The order of the low levels of BeLiH⁶⁺ (line, R = 1.5 bohr)

Two electrons move in the continuum around fixed nuclei: Be, H and Li lie on a line in that order, with spacing R, where R = 1.5. In atomic units Ĥ = h₁ + h₂ + 1/r₁₂, with h = −∇²/2 − 4/r_Be − 1/r_H − 3/r_Li. Energies omit the nuclear repulsion, 3/1.5 + 4/1.5 + 12/3 ≈ 8.667. The point group is C∞v, of whose rotations about the z axis only multiples of 45° are used to sort the states. Levels are numbered 1¹Σ⁺, 2¹Σ⁺, … in each sector. How much of their order can be proved?

Bounds are rounded outwards (lower ones down, upper ones up). Gaps come from the printed numbers.

The states of h below −1.52 are counted by the eigenvalues above 1 of its Birman–Schwinger kernel. Expanding that in 1950 Sturmians, with a bound on the rest, shows that eigenvalue number 28 is at most 0.981, so there are only 27: 11×σ + 5×π + 2×δ + φ. Gaussian orbitals |i⟩ approximate those, and 3×π + 5×σ more allow for correlation. Bounds on their residuals prove h ≥ Σ eᵢ|i⟩⟨i| − 1.52(1 − P), where P projects on all 38. These are the main ones used below, with their radius about the centre of charge, their mean inverse distance from each kind of centre (which shows where they sit) and their e:

orbital | √⟨r²⟩ | ⟨1/r_Be⟩ | ⟨1/r_H⟩ | ⟨1/r_Li⟩ | e
1σ | 1.37 | 4.00 | 0.67 | 0.34 | −9.678
2σ | 1.73 | 0.34 | 0.71 | 2.95 | −6.531
3σ | 1.03 | 0.84 | 1.49 | 0.67 | −4.628
1π | 1.63 | 0.97 | 0.68 | 0.38 | −3.639
4σ | 2.3 | 1.05 | 0.47 | 0.28 | −3.262
5σ | 1.5 | 0.84 | 0.92 | 0.78 | −3.115
2π | 1.9 | 0.50 | 0.64 | 0.74 | −3.022
6σ | 2.5 | 0.36 | 0.54 | 0.72 | −2.642

Without repulsion a configuration has its bare energy, the sum of its e. A state with an electron outside P is only known to lie above −9.678 − 1.52 = −11.198, a ceiling on every bound from these orbitals. Bazley's projection restores part of the repulsion: by Cauchy–Schwarz, 1/r₁₂ is at least the operator that is (Q r₁₂ Q)⁻¹ on a set Q of configurations and 0 elsewhere, so that replacement lowers every level. Here Q holds all 1444 products, and the true Ĥ in the same space gives upper bounds (33 s). Each gap is relative to the level's distance below the one-electron ion at −9.673.

level | leading configuration (uncertified) | its bare energy | lower | upper | gap
1¹Σ⁺ | (1σ)² 98% | −9.678 − 9.678 = −19.356 | −17.236 | −16.992 | 3.3%
1³Σ⁺ | 1σ 2σ over 99% | −9.678 − 6.531 = −16.209 | −15.867 | −15.859 | 0.13%
2¹Σ⁺ | 1σ 2σ over 99% | −9.678 − 6.531 = −16.209 | −15.867 | −15.858 | 0.15%
2³Σ⁺ | 1σ 3σ 97% | −9.678 − 4.628 = −14.306 | −13.610 | −13.596 | 0.36%
3¹Σ⁺ | 1σ 3σ 95% | −9.678 − 4.628 = −14.306 | −13.558 | −13.528 | 0.78%
1³Π | 1σ 1π 77% | −9.678 − 3.639 = −13.317 | −12.573 | −12.555 | 0.62%
1¹Π | 1σ 1π 67% | −9.678 − 3.639 = −13.317 | −12.546 | −12.521 | 0.88%
2³Π | 1σ 2π 74% | −9.678 − 3.022 = −12.700 | −12.202 | −12.177 | 1.0%
3³Σ⁺ | 1σ 4σ 62% | −9.678 − 3.262 = −12.940 | −12.192 | −12.171 | 0.84%
2¹Π | 1σ 2π 62% | −9.678 − 3.022 = −12.700 | −12.167 | −12.123 | 1.8%
4¹Σ⁺ | 1σ 4σ 45% | −9.678 − 3.262 = −12.940 | −12.121 | −12.078 | 1.8%
4³Σ⁺ | 1σ 5σ 64% | −9.678 − 3.115 = −12.793 | −12.104 | −12.074 | 1.2%
5¹Σ⁺ | 1σ 5σ 59% | −9.678 − 3.115 = −12.793 | −12.040 | −11.983 | 2.5%
5³Σ⁺ | 1σ 6σ 86% | −9.678 − 2.642 = −12.320 | −11.993 | −11.982 | 0.48%

The same calculation puts every other level at −11.974 or above, so exactly 5·1 + 2·2 + 5·3 + 2·6 = 36 states lie lower, counting each level's spin and spatial degeneracy. The proved order is 1¹Σ⁺ < {1³Σ⁺, 2¹Σ⁺} < 2³Σ⁺ < 3¹Σ⁺ < 1³Π < 1¹Π < {2³Π, 3³Σ⁺} < 2¹Π < {4¹Σ⁺, 4³Σ⁺} < {5¹Σ⁺, 5³Σ⁺}, with overlapping enclosures in braces. Repulsion puts 2¹Π below 5¹Σ⁺, although 1σ 2π starts 0.093 above 1σ 5σ.

Separate Temple–Lehmann bounds with correlated Gaussians narrow 1¹Σ⁺ to [−17.007889, −17.0078542], 1³Σ⁺ to [−15.8595367, −15.8595172], 2¹Σ⁺ to [−15.859338, −15.859253] and 1³Π to [−12.55950, −12.55704]. That sharpens the order to 1¹Σ⁺ < 1³Σ⁺ < 2¹Σ⁺ < 2³Σ⁺ < 3¹Σ⁺ < 1³Π < 1¹Π < {2³Π, 3³Σ⁺} < 2¹Π < {4¹Σ⁺, 4³Σ⁺} < {5¹Σ⁺, 5³Σ⁺}.

Where one configuration makes up at least half of both a triplet and a singlet of the same symmetry, the best of these enclosures test Hund's rule. The means are those of the pure configuration in each spin:

configuration | levels | ⟨r₁₂⟩ | ⟨1/r₁₂⟩ | singlet − triplet | lower level
1σ 2σ | 1³Σ⁺, 2¹Σ⁺ | 2.98, 2.98 | 0.344, 0.344 | [0.0001792, 0.0002837] | triplet
1σ 3σ | 2³Σ⁺, 3¹Σ⁺ | 1.59, 1.55 | 0.743, 0.844 | [0.038, 0.082] | triplet
1σ 1π | 1³Π, 1¹Π | 1.40, 1.34 | 0.878, 1.00 | [0.01104, 0.03850] | triplet
1σ 2π | 2³Π, 2¹Π | 2.61, 2.59 | 0.474, 0.505 | [0.010, 0.079] | triplet
1σ 5σ | 4³Σ⁺, 5¹Σ⁺ | 1.90, 1.86 | 0.705, 0.832 | [0.034, 0.121] | triplet